Stacking of close-packed layers, with J₁, J₂, J₄ and K

An infinite stack of close-packed layers has each layer in position A, B or C, unlike the one below. Let σᵢ = +1 if the step to layer i is A→B, B→C or C→A, and −1 otherwise. The energy is the sum over i of w = −J₁σᵢ₋₁σᵢ − J₂σᵢ₋₂σᵢ − J₄σᵢ₋₄σᵢ − Kσᵢ₋₄σᵢ₋₃σᵢ₋₁σᵢ. Bound the least energy per layer, E₀, over all sequences, for (J₁, J₂, J₄, K) = (4, −8, −7, 5), (2, −2, −2, 1) and (−2, 1, 1, −2).

Call a layer h if its two neighbours have the same position, and c otherwise. Then σ changes sign exactly at the h layers, so the letters fix every term. A sequence is a walk v → v′ on 8 states, the last three symbols, and w(x) is the cost of appending x. For any function u, u(v′) − u(v) telescopes, so E₀ ≥ min [w + u(v′) − u(v)] over all steps. Any cycle's mean cost is an upper bound, and the best u reaches the minimum mean cycle.

For (4, −8, −7, 5), no step is cheaper than appending c to cch, so E₀ ≥ −4 − 8 − 7 − 5 = −24. Let fₖ(v) = min [w + fₖ₋₁(v′)], with f₀ = 0, be the least cost of k steps from v.

v | w(c) | w(h) | f₁ | f₂ | f₃ | f₄
ccc | 6 | −6 | −6 | −30 | −38 | −40
cch | −24 | 24 | −24 | −32 | −34 | −58
chc | −8 | 8 | −8 | −10 | −34 | −42
chh | −10 | 10 | −10 | −26 | −26 | −36
hcc | 2 | −2 | −2 | −26 | −34 | −36
hch | 0 | 0 | 0 | −10 | −26 | −34
hhc | 16 | −16 | −16 | −16 | −26 | −42
hhh | −14 | 14 | −14 | −30 | −30 | −40

Cutting the walk into free pieces of k steps gives E₀ ≥ min fₖ/k = −24, −16, −38/3, −29/2. Karp's algorithm finds the cycle (cch) = 6H, which gives E₀ ≤ −34/3, leaving gaps of 50%, 18%, 5.3%, 13%. Gaps are relative to the full range of the energy per layer, from the minimum to the maximum mean cycle, 76/3. Take u = min [fₖ + (34/3)k] over k = 0 to 4. Then no excess Δ = w + u(v′) − u(v) + 34/3 is negative:

v | u | Δ(c) | Δ(h)
ccc | −22/3 | 52/3 | 0
cch | −38/3 | 0 | 134/3
chc | 0 | 0 | 58/3
chh | −10/3 | 0 | 52/3
hcc | −10/3 | 28/3 | 0
hch | 0 | 34/3 | 8
hhc | −14/3 | 86/3 | 0
hhh | −22/3 | 0 | 76/3

Δ vanishes along cch → chc → hcc → cch, which repeats (cch), the polytype 6H with layers ABCACB, so E₀ = (J₂ + J₄ − J₁ − 3K)/3 = −34/3. No other cycle ties. A cheapest fault, …(cch) ccch (cch)…, pays 28/3 on hcc → ccc. Now vary J₂ alone. As E₀ is concave, certificates at the crossings and limits (not shown) prove the whole table.

a ground state | E₀ | range
(ch) = 4H | 12 + J₂ | J₂ ≤ −31
(cch) = 6H | (J₂ − 26)/3 | −31 ≤ J₂ ≤ −1
(ccch) = 8H | −9 | −1 ≤ J₂ ≤ 7
(c) = 3C | −2 − J₂ | J₂ ≥ 7

For (2, −2, −2, 1), no step is cheaper than appending c to cch, so E₀ ≥ −2 − 2 − 2 − 1 = −7.

v | w(c) | w(h) | f₁ | f₂ | f₃ | f₄
ccc | 1 | −1 | −1 | −8 | −11 | −12
cch | −7 | 7 | −7 | −10 | −11 | −16
chc | −3 | 3 | −3 | −4 | −9 | −12
chh | −3 | 3 | −3 | −6 | −7 | −10
hcc | −1 | 1 | −1 | −6 | −9 | −12
hch | −1 | 1 | −1 | −4 | −5 | −10
hhc | 3 | −3 | −3 | −4 | −7 | −8
hhh | −5 | 5 | −5 | −8 | −9 | −12

So E₀ ≥ min fₖ/k = −7, −5, −11/3, −4. Karp's algorithm finds the cycle (cch) = 6H, which gives E₀ ≤ −3, leaving gaps of 50%, 25%, 8.3%, 13%. Gaps are relative to the full range, 8. Take u = min [fₖ + 3k] over k = 0 to 4. Then no excess Δ = w + u(v′) − u(v) + 3 is negative:

v | u | Δ(c) | Δ(h)
ccc | −2 | 4 | 0
cch | −4 | 0 | 14
chc | 0 | 0 | 6
chh | 0 | 0 | 4
hcc | 0 | 0 | 0
hch | 0 | 2 | 4
hhc | 0 | 6 | 0
hhh | −2 | 0 | 8

Δ vanishes along cch → chc → hcc → cch, which repeats (cch), the polytype 6H with layers ABCACB, so E₀ = (J₂ + J₄ − J₁ − 3K)/3 = −3. Other cycles, such as (ccch) = 8H, have no excess either. In all, 5 steps on 4 states lie on such cycles. The largest eigenvalue of their adjacency matrix is the root 1.2207 of x⁴ − x − 1, whose logarithm, 0.199, is the residual entropy per layer. Now vary J₂ alone.

a ground state | E₀ | range
(ch) = 4H | 3 + J₂ | J₂ ≤ −8
(cch) = 6H | (J₂ − 7)/3 | −8 ≤ J₂ ≤ −2
(ccch) = 8H | −3 | −2 ≤ J₂ ≤ 2
(c) = 3C | −1 − J₂ | J₂ ≥ 2

For (−2, 1, 1, −2), no step is cheaper than appending h to cch, so E₀ ≥ −2 − 1 − 1 − 2 = −6.

v | w(c) | w(h) | f₁ | f₂ | f₃ | f₄
ccc | 2 | −2 | −2 | −8 | −12 | −14
cch | 6 | −6 | −6 | −10 | −12 | −14
chc | 4 | −4 | −4 | −4 | −8 | −10
chh | 4 | −4 | −4 | −6 | −8 | −10
hcc | 0 | 0 | 0 | −6 | −10 | −12
hch | 0 | 0 | 0 | −4 | −6 | −8
hhc | −2 | 2 | −2 | −2 | −8 | −12
hhh | 2 | −2 | −2 | −4 | −6 | −8

So E₀ ≥ min fₖ/k = −6, −5, −4, −7/2. Karp's algorithm finds the cycle (h) = 2H, which gives E₀ ≤ −2, leaving gaps of 75%, 56%, 38%, 28%. Gaps are relative to the full range, 16/3. Take u = min [fₖ + 2k] over k = 0 to 4. Then no excess Δ = w + u(v′) − u(v) + 2 is negative:

v | u | Δ(c) | Δ(h)
ccc | −6 | 4 | 0
cch | −6 | 12 | 0
chc | −2 | 4 | 0
chh | −2 | 4 | 0
hcc | −4 | 0 | 0
hch | 0 | 0 | 0
hhc | −4 | 0 | 8
hhh | 0 | 0 | 0

Δ vanishes along hhh → hhh, which repeats (h), the polytype 2H with layers AB, so E₀ = J₁ − J₂ − J₄ − K = −2. Other cycles, such as (ch) = 4H, (cchhh) = 10H and (ccchhh) = 12H, have no excess either. In all, 10 steps on 8 states lie on such cycles. The largest eigenvalue of their adjacency matrix is the root 1.4196 of x⁶ − x⁵ − x − 1, whose logarithm, 0.350, is the residual entropy per layer. Now vary J₄ alone.

a ground state | E₀ | range
(chhh) = 8H | J₄ − 1 | J₄ ≤ −2
(ccchhh) = 12H | (J₄ − 7)/3 | −2 ≤ J₄ ≤ 1
(h) = 2H | −1 − J₄ | J₄ ≥ 1